Is there a gap in a qutrit chain with the moves 002 ↔ 110, 112 ↔ 211 and 121 ↔ 202?

Each site of an infinite chain has the states |0⟩, |1⟩, |2⟩, and H = Σhᵢ, where hᵢ acts on 3 consecutive sites as P₁ + 3P₂ + P₃ + 2P₄, with orthogonal projectors on
P₁: |002⟩ + |110⟩
P₂: 3|112⟩ − 2|211⟩
P₃: 2|121⟩ − 3|202⟩
P₄: |220⟩
Bound Δ, the infimum of the positive spectrum over all finite defects and domain walls between zero-energy states.

All bounds are rounded outwards (lower ones down, upper ones up).

The moves conserve the count N(1) + 2N(2). Up to period 3, the repeating patterns on which no term acts are 0, 1, 2, 01, 001, 012, 021 and 122.

Upper bounds. H maps a finite defect in such patterns only to other shapes and positions of it, and any positive level among these is at least Δ. A search of hundreds of defects for low levels gave these examples:
- …000 220 222…, …000 2121 222…, …000 11020 222… and …000 110121 222… form a closed class, which stays in place. On it 26H = [[83,−12,13,0], [−12,21,0,13], [13,0,31,−12], [0,13,−12,21]]. Here the lowest level is at most 0.1227, a root of 13x³ − 65x² + 73x − 8.
- …000 1220 222…, …000 12121 222…, …000 20221 222…, …000 1100221 222… and …000 1111021 222… form a closed class, which stays in place. On it 26H = [[70,−12,0,0,0], [−12,16,−12,0,0], [0,−12,31,13,0], [0,0,13,26,13], [0,0,0,13,13]]. Here the lowest level is at most 0.06178.
- …000 11121 000… belongs to a closed class of 16 shapes, which stays in place. Here the lowest level is at most 0.01160.
- …000 11200 222… reaches more than 1000 shapes. Keeping 3, 10, 40, 200, 1000 of them, always adding the narrowest neighbour (widths up to 5, 7, 8, 14, 26), and minimizing ⟨H²⟩/⟨H⟩, which ignores zero modes, gives Δ ≤ 1.37, 0.563, 0.00814, 0.00662, 0.00661.

On 4 sites, h₁+h₂ splits the strings on which it acts into connected classes. Those with the lowest nonzero levels are:
0002 0110 (and 7 more with this spectrum): [[1,1], [1,1]]/2, eigenvalues 0, 1
1112 1211 2021: [[27,−18,0], [−18,16,−6], [0,−6,9]]/13, characteristic polynomial x(169x² − 676x + 459), eigenvalues 0, (26 − √217)/13, (26 + √217)/13
1120 2002 2110: [[54,0,−36], [0,13,13], [−36,13,37]]/26, characteristic polynomial x(13x² − 52x + 33), eigenvalues 0, (26 − √247)/13, (26 + √247)/13
1121 1202 2111: [[31,−6,−18], [−6,9,0], [−18,0,12]]/13, characteristic polynomial x(169x² − 676x + 399), eigenvalues 0, (26 − √277)/13, (26 + √277)/13
2121 2202: [[4,−6], [−6,35]]/13, characteristic polynomial 13x² − 39x + 8, eigenvalues (39 − √1105)/26, (39 + √1105)/26

On 5 sites, h₁+h₂+h₃ has these lowest classes:
00121 00202 11002 11110: [[8,−12,0,0], [−12,31,13,0], [0,13,26,13], [0,0,13,13]]/26, characteristic polynomial x(x − 1)(52x² − 104x + 21), eigenvalues 0, (26 − √403)/26, 1, (26 + √403)/26
00220 11020: [[5,1], [1,1]]/2, characteristic polynomial x² − 3x + 1, eigenvalues (3 − √5)/2, (3 + √5)/2
02121 02202 (and 4 more with this spectrum): [[4,−6], [−6,35]]/13, characteristic polynomial 13x² − 39x + 8, eigenvalues (39 − √1105)/26, (39 + √1105)/26
11121 11202 12111 20022 20112 20211 21102: [[62,−12,−36,0,0,0,0], [−12,72,0,0,0,0,−36], [−36,0,32,0,0,−12,0], [0,0,0,13,0,0,13], [0,0,0,0,54,−36,0], [0,0,−12,0,−36,42,0], [0,−36,0,13,0,0,37]]/26, eigenvalues 0, 0.125, 0.636, 0.957, 3.04, …
11212 12022 21112 21211 22021: [[31,−6,−18,0,0], [−6,9,0,0,0], [−18,0,39,−18,0], [0,0,−18,16,−6], [0,0,0,−6,35]]/13, eigenvalues 0.121, 0.624, 1.93, 2.81, …
12102 20121 20202: [[4,0,−6], [0,4,−6], [−6,−6,18]]/13, eigenvalues 0, 4/13, 22/13
12121 12202 20221: [[8,−6,−6], [−6,35,0], [−6,0,9]]/13, characteristic polynomial 169x³ − 676x² + 595x − 72, eigenvalues 0.144, 1.06, 2.79

Lower bounds. Let εₘ be the least nonzero level of m consecutive terms with open ends. Terms more than 2 apart commute, so their products are ≥ 0, and ‖h‖ ≤ 3. Squaring the block and adding its translates, as Knabe did, then gives Δ ≥ (mεₘ − 2² × 3)/(m − 2), which no length below makes positive. A semidefinite program also looks for a γ for which H² − γH splits into positive m-term pieces and positive distant products, so Δ ≥ γ.
m | largest matrix | εₘ ≥ | in the class of | unknowns in the program | γ | seconds
3 | 7 | 0.1205 | 11212 | 29 | fails (≈ −1.1) | 0.07
4 | 10 | 0.0164 | 111210 | 176 | fails (≈ −0.62) | 0.2
5 | 22 | 0.00376 | 1111210 | 911 | fails (≈ −0.24) | 0.9
6 | 39 | 0.00214 | 11112102 | 4541 | fails (≈ −0.14) | 34

So Δ ≤ 0.00661, and none of these lower bounds is positive.